Be₂He⁹⁺ as an isosceles triangle with an apex of 75°: a two-sided bound from Temple's inequality, with the next level bounded by Sturmians

An electron moves around these fixed nuclei, with positions (x, y, z) in bohr:
  1: charge 2 at (−0.598, 0, 0)
  2: charge 4 at (0.037, 0.487, 0)
  3: charge 4 at (0.037, −0.487, 0)
E is the ground-state energy. In atomic units, without the constant repulsion between the nuclei, H = −∇²/2 + V, where V is the sum over the nuclei of −(charge)/(distance from the nucleus). Write Δ for ∇².
A variational calculation with many Gaussians gives E ≈ −15.709 (computed). It guides the search, but the proof does not rely on it. The task is to bound E from both sides, without a basis set. Proved bounds are rounded outwards at each step, and the window comes from the printed bounds.

Let E₁ be the next level among states that are even in y and z, as the lowest one is. On these states (H − E)(H − E₁) ≥ 0, as no level lies between. For a trial state with mean ⟨H⟩ < E₁ and variance σ² = ⟨H²⟩ − ⟨H⟩², that gives
  ⟨H⟩ − σ²/(E₁ − ⟨H⟩) ≤ E ≤ ⟨H⟩ (Temple's inequality).
E₁ may be replaced by a proved lower bound that is still above ⟨H⟩, but not by a variational estimate, which is too high. So first bound E₁ from below.

Let T = (k² − ∇²)/2. By the Birman–Schwinger principle, H has as many levels below −k²/2 as −kT⁻¹V has eigenvalues above k. For one nucleus of charge Z, that operator's eigenvalues are Z/n, and its eigenfunctions are the Sturmians of shell n, which are hydrogen-like orbitals that all have the exponent k. Keep the shells n ≤ N on each nucleus, and raise its other eigenvalues to Z/(N + 1). In the inner product ⟨f|T|g⟩, that gives
  −kT⁻¹V ≤ C + F,
where the number C is the sum of Z/(N + 1) over the nuclei, and F is the sum of Z(1/n − 1/(N + 1)) times the projection on each shell that is kept. F has finite rank, so its eigenvalues are those of a small matrix of the Sturmians' overlaps. These are polynomials times exponentials, such as (1 + kR) exp(−kR) for two 1s Sturmians a distance R apart. If C plus F's second largest eigenvalue on these states is at most k, then E₁ ≥ −k²/2. Each step tries one more shell on each group of nuclei, up to N = 3, and keeps the best if it gains enough. Here are the smallest such k, rounded up, as shells are added, where N is listed for the groups of nuclei {1} and {2, 3}:
  N | size of the matrix | C | k | F's two largest eigenvalues | −k²/2, rounded down
  1, 1 | 2 | 5.000 | 6 | 2.048, 0.991 | −18.0
  2, 1 | 4 | 4.667 | 5.99 | 2.080, 1.317 | −18.0
  1, 2 | 5 | 3.667 | 4.93 | 2.868, 1.263 | −12.2 (kept)
  2, 2 | 7 | 3.333 | 4.86 | 2.979, 1.521 | −11.9
  1, 3 | 11 | 3.000 | 4.71 | 3.402, 1.706 | −11.1 (kept)
  2, 3 | 13 | 2.667 | 4.6 | 3.577, 1.926 | −10.6 (kept)
One more step, not shown, raises the bound by less than 5% of its distance from the computed E, so it is not kept. At k = 4.6, the condition was verified in interval arithmetic, which proves E₁ ≥ −10.6.

Terms that are alike share a coefficient, and are written as sums:
  Σ is over all the nuclei
  Σ_A is over nucleus 1
  Σ_B is over nuclei 2 and 3
  Σ_K is over the pairs (1, 2) and (1, 3), 0.80 apart
  Σ_L is over the pair (2, 3), 0.97 apart
  Σ_T is over the triple (1, 2, 3)
Inside a sum, a, b and d are the electron's distances from the first, second and third nucleus. So |∇a| = 1 and Δa = 2/a, and c = ∇a·∇b is the cosine of the angle between the directions to the two nuclei. Also r² = x² + y² + z².

Now take ψ = P, with P a combination of Slater-like functions, so that Hψ = VP − ΔP/2. The variance is the mean square of Hψ/ψ − ⟨H⟩, the deviation of the local energy. The tables of regions show where that is large, but do not steer the search. Each round scans a fixed list of functions, with exponents and constants sized from the variational calculation, skipping any that are nearly combinations of those in use. Of the candidates that do not raise ⟨H⟩ too far, it keeps the one that gives the least σ². The others shown are sampled afterwards, favouring a low σ² or ⟨H⟩ but leaving out near-ties with the one kept. These rounds are only computed, and the last state is then treated rigorously.

Using the computed E, draw an exponent at random near 0.9√(−2E), and round it. Start with equal orbitals on all the nuclei, P = Σ(exp(−5.3a)).
Then ⟨H⟩ ≈ −13.45 and σ² ≈ 120. Temple's correction is about 120/2.9 ≈ 41.

Round 1. The variance comes from these regions:
  region | probability | share of σ² | mean deviation there
  within 0.2 of nucleus 1 | 11% | 72% | 18
  within 0.2 of nucleus 2 or 3 | 20% | 15% | 3
  in between | 59% | 11% | −3.4
  over 0.5 from every nucleus | 10% | 2% | −5
Some of the candidates have these Laplacians:
  f = Σ_L(exp(−4.24a − 1.06b) + exp(−1.06a − 4.24b)), Δf = Σ_L((−8.48/a − 2.12/b + 1.1236(17 + 8c)) exp(−4.24a − 1.06b) + (−2.12/a − 8.48/b + 1.1236(17 + 8c)) exp(−1.06a − 4.24b)).
  f = exp(−5.3√(0.3 + r²)), Δf = (28.09r²/(0.3 + r²) + 5.3r²/((0.3 + r²)√(0.3 + r²)) − 15.9/√(0.3 + r²)) exp(−5.3√(0.3 + r²)).
  f = Σ_L(exp(−7.5a − 7.5b)), Δf = Σ_L((−15/a − 15/b + 112.5(1 + c)) exp(−7.5a − 7.5b)).
With the coefficients that minimize σ² for each of the 90 candidates, the results include:
  function | its coefficient | ⟨H⟩ | σ²
  Σ_L(exp(−4.24a − 1.06b) + exp(−1.06a − 4.24b)) | 38 | −15.52 | 3.10
  exp(−5.3√(0.3 + r²)) | 21 | −14.78 | 18.6
  Σ_T((a + b + d) exp(−1.8a − 1.8b − 1.8d)) | 12 | −14.82 | 10.2
  Σ_L(exp(−7.5a − 7.5b)) | 120 | −13.70 | 114
Keep Σ_L(exp(−4.24a − 1.06b) + exp(−1.06a − 4.24b)). Rounded, P = Σ(exp(−5.3a)) + 40 Σ_L(exp(−4.24a − 1.06b) + exp(−1.06a − 4.24b)).
Then ⟨H⟩ ≈ −15.52 and σ² ≈ 3.1. Temple's correction is about 3.1/4.9 ≈ 0.63.

Round 2. The variance comes from these regions:
  region | probability | share of σ² | mean deviation there
  within 0.2 of nucleus 1 | under 0.5% | 4% | −5
  within 0.2 of nucleus 2 or 3 | 21% | 40% | 1.2
  in between | 63% | 50% | −0.2
  over 0.5 from every nucleus | 16% | 6% | −0.7
Some of the candidates have these Laplacians:
  f = Σ_A(exp(−15a)), Δf = Σ_A((225 − 30/a) exp(−15a)).
  f = x exp(−10√(0.3 + r²)), Δf = (100r²x/(0.3 + r²) + 10r²x/((0.3 + r²)√(0.3 + r²)) − 50x/√(0.3 + r²)) exp(−10√(0.3 + r²)).
  f = Σ_K((a + b) exp(−2.65a − 2.65b)), Δf = Σ_K((2/a − 5.3(a + b)/a + 2/b − 5.3(a + b)/b − 10.6(1 + c) + 14.045(1 + c)(a + b)) exp(−2.65a − 2.65b)).
  f = Σ_L(b exp(−5.3a) + a exp(−5.3b)), Δf = Σ_L((2/b − 10.6b/a + 28.09b − 10.6c) exp(−5.3a) + (2/a − 10.6a/b + 28.09a − 10.6c) exp(−5.3b)).
With the coefficients that minimize σ² for each of the 89 candidates, the results include:
  function | its coefficient | ⟨H⟩ | σ²
  Σ_A(exp(−15a)) | −0.15 | −15.533 | 3.07
  x exp(−10√(0.3 + r²)) | −570 | −15.560 | 2.83
  Σ_K((a + b) exp(−2.65a − 2.65b)) | 8.0 | −15.660 | 0.986
  Σ_L(b exp(−5.3a) + a exp(−5.3b)) | 0.97 | −15.524 | 3.04
Keep Σ_K((a + b) exp(−2.65a − 2.65b)). Rounded, P = Σ(exp(−5.3a)) + 20 Σ_L(exp(−4.24a − 1.06b) + exp(−1.06a − 4.24b)) + 8 Σ_K((a + b) exp(−2.65a − 2.65b)).
Then ⟨H⟩ ≈ −15.65 and σ² ≈ 1.0. Temple's correction is about 1.0/5.1 ≈ 0.20.

Round 3. The variance comes from these regions:
  region | probability | share of σ² | mean deviation there
  within 0.2 of nucleus 1 | 2% | 11% | 1.3
  within 0.2 of nucleus 2 or 3 | 16% | 36% | −0.5
  in between | 63% | 46% | within ±0.05
  over 0.5 from every nucleus | 19% | 7% | 0.3
Some of the candidates have these Laplacians:
  f = Σ_B(a² exp(−5.3a)), Δf = Σ_B((6 − 31.8a + 28.09a²) exp(−5.3a)).
  f = Σ_K(ab exp(−5a − 5b)), Δf = Σ_K((2a/b + 2b/a − 10a(2 + c) − 10b(2 + c) + 2c + 50ab(1 + c)) exp(−5a − 5b)).
  f = Σ_K((a + b)² exp(−2.65a − 2.65b)), Δf = Σ_K((4(a + b)/a − 5.3(a + b)²/a + 4(a + b)/b − 5.3(a + b)²/b + 4(1 + c) − 21.2(1 + c)(a + b) + 14.045(1 + c)(a + b)²) exp(−2.65a − 2.65b)).
  f = Σ_K(exp(−2.65a − 5.3b)), Δf = Σ_K((−5.3/a − 10.6/b + 7.0225(5 + 4c)) exp(−2.65a − 5.3b)).
  f = Σ_K(b exp(−5.3a)), Δf = Σ_K((2/b − 10.6b/a + 28.09b − 10.6c) exp(−5.3a)).
  f = Σ_L(b² exp(−5.3a) + a² exp(−5.3b)), Δf = Σ_L((6 − 10.6b²/a + 28.09b² − 21.2bc) exp(−5.3a) + (6 − 10.6a²/b + 28.09a² − 21.2ac) exp(−5.3b)).
With the coefficients that minimize σ² for each of the 88 candidates, the results include:
  function | its coefficient | ⟨H⟩ | σ²
  Σ_B(a² exp(−5.3a)) | no gain (meaning under about 1%)
  Σ_K(ab exp(−5a − 5b)) | 68 | −15.666 | 0.827
  Σ_K((a + b)² exp(−2.65a − 2.65b)) | −1.7 | −15.661 | 0.953
  Σ_K(exp(−2.65a − 5.3b)) | 4.6 | −15.658 | 0.919
  Σ_K(b exp(−5.3a)) | −0.49 | −15.679 | 0.513
  Σ_L(b² exp(−5.3a) + a² exp(−5.3b)) | 2.5 | −15.689 | 0.384
Keep Σ_L(b² exp(−5.3a) + a² exp(−5.3b)). Rounded, P = Σ(exp(−5.3a)) + 33 Σ_L(exp(−4.24a − 1.06b) + exp(−1.06a − 4.24b)) + 14 Σ_K((a + b) exp(−2.65a − 2.65b)) + 2.5 Σ_L(b² exp(−5.3a) + a² exp(−5.3b)).
Then ⟨H⟩ ≈ −15.687 and σ² ≈ 0.39. Temple's correction is about 0.39/5.1 ≈ 0.076.

Round 4. The variance comes from these regions:
  region | probability | share of σ² | mean deviation there
  within 0.2 of nucleus 1 | 1% | 6% | −0.3
  within 0.2 of nucleus 2 or 3 | 17% | 17% | −0.2
  in between | 63% | 52% | −0.1
  over 0.5 from every nucleus | 19% | 25% | 0.4
Some of the candidates have these Laplacians:
  f = Σ_B(a exp(−10a)), Δf = Σ_B((2/a − 40 + 100a) exp(−10a)).
  f = Σ_L((a + b) exp(−2.65a − 2.65b)), Δf = Σ_L((2/a − 5.3(a + b)/a + 2/b − 5.3(a + b)/b − 10.6(1 + c) + 14.045(1 + c)(a + b)) exp(−2.65a − 2.65b)).
  f = Σ_K(exp(−2.65a − 2.65b)), Δf = Σ_K((−5.3/a − 5.3/b + 14.045(1 + c)) exp(−2.65a − 2.65b)).
  f = Σ_K(ab exp(−2.65a − 2.65b)), Δf = Σ_K((2a/b + 2b/a − 5.3a(2 + c) − 5.3b(2 + c) + 2c + 14.045ab(1 + c)) exp(−2.65a − 2.65b)).
With the coefficients that minimize σ² for each of the 87 candidates, the results include:
  function | its coefficient | ⟨H⟩ | σ²
  x exp(−10√(0.3 + r²)) | −330 | −15.693 | 0.329
  Σ_B(a exp(−10a)) | 2.3 | −15.692 | 0.332
  exp(−5.3√(0.3 + r²)) | no gain
  Σ_L((a + b) exp(−2.65a − 2.65b)) | 4.7 | −15.690 | 0.367
  Σ_K(exp(−2.65a − 2.65b)) | 39 | −15.701 | 0.166
  Σ_K(ab exp(−2.65a − 2.65b)) | 54 | −15.700 | 0.211
Keep Σ_K(exp(−2.65a − 2.65b)). Rounded, P = Σ(exp(−5.3a)) + 140 Σ_L(exp(−4.24a − 1.06b) + exp(−1.06a − 4.24b)) + 30 Σ_K((a + b) exp(−2.65a − 2.65b)) + 13 Σ_L(b² exp(−5.3a) + a² exp(−5.3b)) + 40 Σ_K(exp(−2.65a − 2.65b)).
Then ⟨H⟩ ≈ −15.700 and σ² ≈ 0.17. Temple's correction is about 0.17/5.1 ≈ 0.033.

Round 5. The variance comes from these regions:
  region | probability | share of σ² | mean deviation there
  within 0.2 of nucleus 1 | 1% | 5% | 0.4
  within 0.2 of nucleus 2 or 3 | 18% | 28% | −0.1
  in between | 63% | 46% | within ±0.005
  over 0.5 from every nucleus | 18% | 21% | 0.08
Some of the candidates have these Laplacians:
  f = Σ_L(exp(−5.3a − 2.65b) + exp(−2.65a − 5.3b)), Δf = Σ_L((−10.6/a − 5.3/b + 7.0225(5 + 4c)) exp(−5.3a − 2.65b) + (−5.3/a − 10.6/b + 7.0225(5 + 4c)) exp(−2.65a − 5.3b)).
  f = Σ_K((a² − b²) exp(−15a)), Δf = Σ_K((−90a + 30b²/a + 225a² − 225b² + 60bc) exp(−15a)).
  f = Σ_L(exp(−5a − 5b)), Δf = Σ_L((−10/a − 10/b + 50 + 50c) exp(−5a − 5b)).
With the coefficients that minimize σ² for each of the 86 candidates, the results include:
  function | its coefficient | ⟨H⟩ | σ²
  Σ_L(exp(−5.3a − 2.65b) + exp(−2.65a − 5.3b)) | −59 | −15.7074 | 0.0307
  Σ_K(ab exp(−2.65a − 2.65b)) | 73 | −15.7016 | 0.154
  Σ_K((a² − b²) exp(−15a)) | 1.7 | −15.7020 | 0.152
  Σ_L(exp(−5a − 5b)) | −280 | −15.7063 | 0.0646
Keep Σ_L(exp(−5.3a − 2.65b) + exp(−2.65a − 5.3b)). Rounded, P = Σ(exp(−5.3a)) + 105 Σ_L(exp(−4.24a − 1.06b) + exp(−1.06a − 4.24b)) + 10 Σ_K((a + b) exp(−2.65a − 2.65b)) + 6.5 Σ_L(b² exp(−5.3a) + a² exp(−5.3b)) + 24 Σ_K(exp(−2.65a − 2.65b)) − 60 Σ_L(exp(−5.3a − 2.65b) + exp(−2.65a − 5.3b)).
Then ⟨H⟩ ≈ −15.7074 and σ² ≈ 0.031. Temple's correction is about 0.031/5.1 ≈ 0.0061.
One more round still finds a gain, but only five rounds were planned, so stop here.

For the last state kept, integration with interval arithmetic on boxes, with separate bounds at the nuclei and far away, gives −15.70788 ≤ ⟨H⟩ ≤ −15.70685 and σ² ≤ 0.0314. Temple's correction is at most 0.0314/5.10 ≤ 0.00616, which proves −15.71404 ≤ E ≤ −15.70685, a window of 0.0072.